Bazley against Temple for masses 3, 1 and 10 and charges −3/4, −1 and 4

In the 3D continuum (ħ = 1), three particles with masses 3, 1 and 10 and charges −3/4, −1 and 4 have
H = p₁²/6 + p₂²/2 + p₃²/20 + 3/(4r₁₂) − 3/r₁₃ − 4/r₂₃.
E is the bottom of the spectrum at zero total momentum.

Final and intermediate bounds are rounded outwards (lower ones down, upper ones up), with the masses around a fixed centre rounded up. Gaps come from the printed bounds.

1. Bazley's projection. Since p₃² = (p₁ + p₂)² = p₁²/2 − p₂² + 2((1/2)p₁ + p₂)², the kinetic energy is at least that of masses 2.61 and 10/9 around a fixed centre. Without 3/(4r₁₂) the ground state is exp(−7.83r₁₃ − 40r₂₃/9), at −11.745 − 80/9 = −37141/1800, and the next level is 20/3 higher. That alone gives E ≥ −20.634. The bare ground state has ⟨r₁₂⟩ = 3/15.66 + 3/(80/9) − (3·7.83² + 7·7.83·(40/9) + 3·(40/9)²)/(2·(11047/900)³) ≤ 0.3975, so by Cauchy–Schwarz 3/(4r₁₂) is at least (3/4)/0.3975 times its projector. That lifts this one state and leaves the next level where it is.
E ≥ −37141/1800 + min((3/4)/0.3975, 20/3) ≥ −18.748. It also shows that H's second level is at least −13.968.

2. Unscreened exponents. For ψ = exp(−6.92r₁₃ − 3.64r₂₃),
Hψ/ψ = −13247/750 − 1/(750r₁₃) + 0.004/r₂₃ + 3/(4r₁₂) − 2.51888·cos θ, with θ the angle at 3.
1/r₁₃ has mean and standard deviation 6.92, and 1/r₂₃ has 3.64; cos θ has mean 0 and variance 1/3. These are independent. Particle 2's cloud has the potential 1/r − (3.64 + 1/r)e^(−7.28r), and ⟨1/r₁₂²⟩ = ∫k dk/((1 + k²/191.5456)(1 + k²/52.9984))².
⟨1/r₁₂⟩ = 6.92·3.64·(6.92² + 3·6.92·3.64 + 3.64²)/10.56³ ≈ 2.924098
⟨1/r₁₂²⟩ = 2·25.1888²·61.136/34.6368² − 8·25.1888⁴·ln(6.92/3.64)/34.6368³ ≈ 14.87553, so Var(1/r₁₂) ≈ 6.3252
⟨1/(r₁₂r₁₃)⟩ = 6.92²·3.64·14.2/10.56² ≈ 22.19597, so their covariance is about 1.9612
⟨1/(r₁₂r₂₃)⟩ = 3.64²·6.92·17.48/10.56² ≈ 14.37217, so their covariance is about 3.7285
⟨cos θ/r₁₂⟩ = 25.1888²/10.56³ ≈ 0.53879
H's mean is −13247/750 − (1/750)·6.92 + 0.004·3.64 + (3/4)·2.924098, between −15.465 and −15.464, so E ≤ −15.464. Its variance, about ((1/750)·6.92)² + (0.004·3.64)² + 2.51888²/3 + (9/16)·6.3252 − 0.002·1.9612 + 0.006·3.7285 − 3.77832·0.53879, is at most 3.656.
Temple's inequality, mean − variance/(second level − mean), gives E ≥ −15.465 − 3.656/(15.464 − 13.968) ≥ −17.909.

3. Screened exponents. For ψ = exp(−6.7r₁₃ − 3.2r₂₃),
Hψ/ψ = −92149/6000 − 29/(300r₁₃) − 0.48/r₂₃ + 3/(4r₁₂) − 2.144·cos θ.
1/r₁₃ has mean and standard deviation 6.7, and 1/r₂₃ has 3.2.
⟨1/r₁₂⟩ = 6.7·3.2·(6.7² + 3·6.7·3.2 + 3.2²)/9.9³ ≈ 2.639401
⟨1/r₁₂²⟩ = 2·21.44²·55.13/34.65² − 8·21.44⁴·ln(6.7/3.2)/34.65³ ≈ 12.18838, so Var(1/r₁₂) ≈ 5.2219
⟨1/(r₁₂r₁₃)⟩ = 6.7²·3.2·13.1/9.9² ≈ 19.19997, so their covariance is about 1.5160
⟨1/(r₁₂r₂₃)⟩ = 3.2²·6.7·16.6/9.9² ≈ 11.62017, so their covariance is about 3.1741
⟨cos θ/r₁₂⟩ = 21.44²/9.9³ ≈ 0.47374
H's mean is −92149/6000 − (29/300)·6.7 − 0.48·3.2 + (3/4)·2.639401, between −15.563 and −15.562, so E ≤ −15.562. Its variance, about ((29/300)·6.7)² + (0.48·3.2)² + 2.144²/3 + (9/16)·5.2219 − 0.145·1.5160 − 0.72·3.1741 − 3.216·0.47374, is at most 3.220.
Temple's inequality gives E ≥ −15.563 − 3.220/(15.562 − 13.968) ≥ −17.584.

4. Retuned exponents, aimed at Temple's bound. For ψ = exp(−6.84r₁₃ − 3.4r₂₃),
Hψ/ψ = −16.49488 − 0.036/r₁₃ − 0.26/r₂₃ + 3/(4r₁₂) − 2.3256·cos θ.
1/r₁₃ has mean and standard deviation 6.84, and 1/r₂₃ has 3.4.
⟨1/r₁₂⟩ = 6.84·3.4·(6.84² + 3·6.84·3.4 + 3.4²)/10.24³ ≈ 2.774792
⟨1/r₁₂²⟩ = 2·23.256²·58.3456/35.2256² − 8·23.256⁴·ln(6.84/3.4)/35.2256³ ≈ 13.43866, so Var(1/r₁₂) ≈ 5.7392
⟨1/(r₁₂r₁₃)⟩ = 6.84²·3.4·13.64/10.24² ≈ 20.69215, so their covariance is about 1.7126
⟨1/(r₁₂r₂₃)⟩ = 3.4²·6.84·17.08/10.24² ≈ 12.87959, so their covariance is about 3.4453
⟨cos θ/r₁₂⟩ = 23.256²/10.24³ ≈ 0.50370
H's mean is −16.49488 − 0.036·6.84 − 0.26·3.4 + (3/4)·2.774792, between −15.545 and −15.544, so E ≤ −15.544. Its variance, about (0.036·6.84)² + (0.26·3.4)² + 2.3256²/3 + (9/16)·5.7392 − 0.054·1.7126 − 0.39·3.4453 − 3.4884·0.50370, is at most 2.680.
Temple's inequality gives E ≥ −15.545 − 2.680/(15.544 − 13.968) ≥ −17.246.

Result: −17.246 ≤ E ≤ −15.562. Relative to the trial state's total binding, 15.562, the gaps are 32.6% (no repulsion), 20.5% (Bazley), 15.1% (Temple, unscreened exponents), 13.0% (Temple, screened exponents) and 10.8% (Temple, retuned exponents). A large basis gives −15.605 (uncertified), 1.641 above the lower bound and 0.043 below the upper. By Eckart's inequality, the ground state's weight in exp(−6.7r₁₃ − 3.2r₂₃) is at least (15.562 − 13.968)/(17.246 − 13.968) ≥ 0.48.

Second case. Three particles with masses 3, 1 and 10 and charges −1, −1 and 6 have
H = p₁²/6 + p₂²/2 + p₃²/20 + 1/r₁₂ − 6/r₁₃ − 6/r₂₃.

1. Bazley's projection. Since p₃² = (p₁ + p₂)² = 0.6p₁² − 3p₂²/2 + (5/2)(0.4p₁ + p₂)², the kinetic energy is at least that of masses 2.55 and 1.18 around a fixed centre. Without 1/r₁₂ the ground state is exp(−15.3r₁₃ − 7.08r₂₃), at −45.9 − 21.24 = −67.14, and the next level is 15.93 higher. That alone gives E ≥ −67.14. The bare ground state has ⟨r₁₂⟩ = 3/30.6 + 3/14.16 − (3·15.3² + 7·15.3·7.08 + 3·7.08²)/(2·22.38³) ≤ 0.2381, so by Cauchy–Schwarz 1/r₁₂ is at least 1/0.2381 times its projector.
E ≥ −67.14 + min(1/0.2381, 15.93) ≥ −62.941. It also shows that H's second level is at least −51.21.

2. Unscreened exponents. For ψ = exp(−13.8r₁₃ − 5.45r₂₃),
Hψ/ψ = −57.598375 − 0.02/r₁₃ − 0.005/r₂₃ + 1/r₁₂ − 7.521·cos θ, with θ the angle at 3.
1/r₁₃ has mean and standard deviation 13.8, and 1/r₂₃ has 5.45; cos θ has mean 0 and variance 1/3. These are independent. Particle 2's cloud has the potential 1/r − (5.45 + 1/r)e^(−10.9r), and ⟨1/r₁₂²⟩ = ∫k dk/((1 + k²/761.76)(1 + k²/118.81))².
⟨1/r₁₂⟩ = 13.8·5.45·(13.8² + 3·13.8·5.45 + 5.45²)/19.25³ ≈ 4.699987
⟨1/r₁₂²⟩ = 2·75.21²·220.1425/160.7375² − 8·75.21⁴·ln(13.8/5.45)/160.7375³ ≈ 39.13021, so Var(1/r₁₂) ≈ 17.040
⟨1/(r₁₂r₁₃)⟩ = 13.8²·5.45·24.7/19.25² ≈ 69.18153, so their covariance is about 4.3217
⟨1/(r₁₂r₂₃)⟩ = 5.45²·13.8·33.05/19.25² ≈ 36.55797, so their covariance is about 10.943
⟨cos θ/r₁₂⟩ = 75.21²/19.25³ ≈ 0.79297
H's mean is −57.598375 − 0.02·13.8 − 0.005·5.45 + 4.699987, between −53.202 and −53.201, so E ≤ −53.201. Its variance, about (0.02·13.8)² + (0.005·5.45)² + 7.521²/3 + 17.040 − 0.04·4.3217 − 0.01·10.943 − 15.042·0.79297, is at most 23.77.
Temple's inequality, mean − variance/(second level − mean), gives E ≥ −53.202 − 23.77/(53.201 − 51.21) ≥ −65.141.

3. Screened exponents. For ψ = exp(−13.7r₁₃ − 4.8r₂₃),
Hψ/ψ = −320029/6000 − 19/(300r₁₃) − 0.72/r₂₃ + 1/r₁₂ − 6.576·cos θ.
1/r₁₃ has mean and standard deviation 13.7, and 1/r₂₃ has 4.8.
⟨1/r₁₂⟩ = 13.7·4.8·(13.7² + 3·13.7·4.8 + 4.8²)/18.5³ ≈ 4.23758
⟨1/r₁₂²⟩ = 2·65.76²·210.73/164.65² − 8·65.76⁴·ln(13.7/4.8)/164.65³ ≈ 32.0781, so Var(1/r₁₂) ≈ 14.121
⟨1/(r₁₂r₁₃)⟩ = 13.7²·4.8·23.3/18.5² ≈ 61.3331, so their covariance is about 3.2783
⟨1/(r₁₂r₂₃)⟩ = 4.8²·13.7·32.2/18.5² ≈ 29.6972, so their covariance is about 9.3568
⟨cos θ/r₁₂⟩ = 65.76²/18.5³ ≈ 0.68298
H's mean is −320029/6000 − (19/300)·13.7 − 0.72·4.8 + 4.23758, between −53.425 and −53.424, so E ≤ −53.424. Its variance, about ((19/300)·13.7)² + (0.72·4.8)² + 6.576²/3 + 14.121 − (19/150)·3.2783 − 1.44·9.3568 − 13.152·0.68298, is at most 18.37.
Temple's inequality gives E ≥ −53.425 − 18.37/(53.424 − 51.21) ≥ −61.723.

4. Retuned exponents, aimed at Temple's bound. For ψ = exp(−13.78r₁₃ − 4.97r₂₃),
Hψ/ψ = −32836789/600000 − 43/(1500r₁₃) − 0.533/r₂₃ + 1/r₁₂ − 6.84866·cos θ.
1/r₁₃ has mean and standard deviation 13.78, and 1/r₂₃ has 4.97.
⟨1/r₁₂⟩ = 13.78·4.97·(13.78² + 3·13.78·4.97 + 4.97²)/18.75³ ≈ 4.36417
⟨1/r₁₂²⟩ = 2·68.4866²·214.5893/165.1875² − 8·68.4866⁴·ln(13.78/4.97)/165.1875³ ≈ 33.9531, so Var(1/r₁₂) ≈ 14.907
⟨1/(r₁₂r₁₃)⟩ = 13.78²·4.97·23.72/18.75² ≈ 63.6747, so their covariance is about 3.5364
⟨1/(r₁₂r₂₃)⟩ = 4.97²·13.78·32.53/18.75² ≈ 31.4951, so their covariance is about 9.8052
⟨cos θ/r₁₂⟩ = 68.4866²/18.75³ ≈ 0.71155
H's mean is −32836789/600000 − (43/1500)·13.78 − 0.533·4.97 + 4.36417, between −53.408 and −53.407, so E ≤ −53.407. Its variance, about ((43/1500)·13.78)² + (0.533·4.97)² + 6.84866²/3 + 14.907 − (43/750)·3.5364 − 1.066·9.8052 − 13.69732·0.71155, is at most 17.32.
Temple's inequality gives E ≥ −53.408 − 17.32/(53.407 − 51.21) ≥ −61.292.

Result: −61.292 ≤ E ≤ −53.424. Relative to the trial state's total binding, 53.424, the gaps are 25.7% (no repulsion), 17.8% (Bazley), 21.9% (Temple, unscreened exponents), 15.5% (Temple, screened exponents) and 14.7% (Temple, retuned exponents). A large basis gives −53.541 (uncertified). By Eckart's inequality, the ground state's weight in exp(−13.7r₁₃ − 4.8r₂₃) is at least (53.424 − 51.21)/(61.292 − 51.21) ≥ 0.21.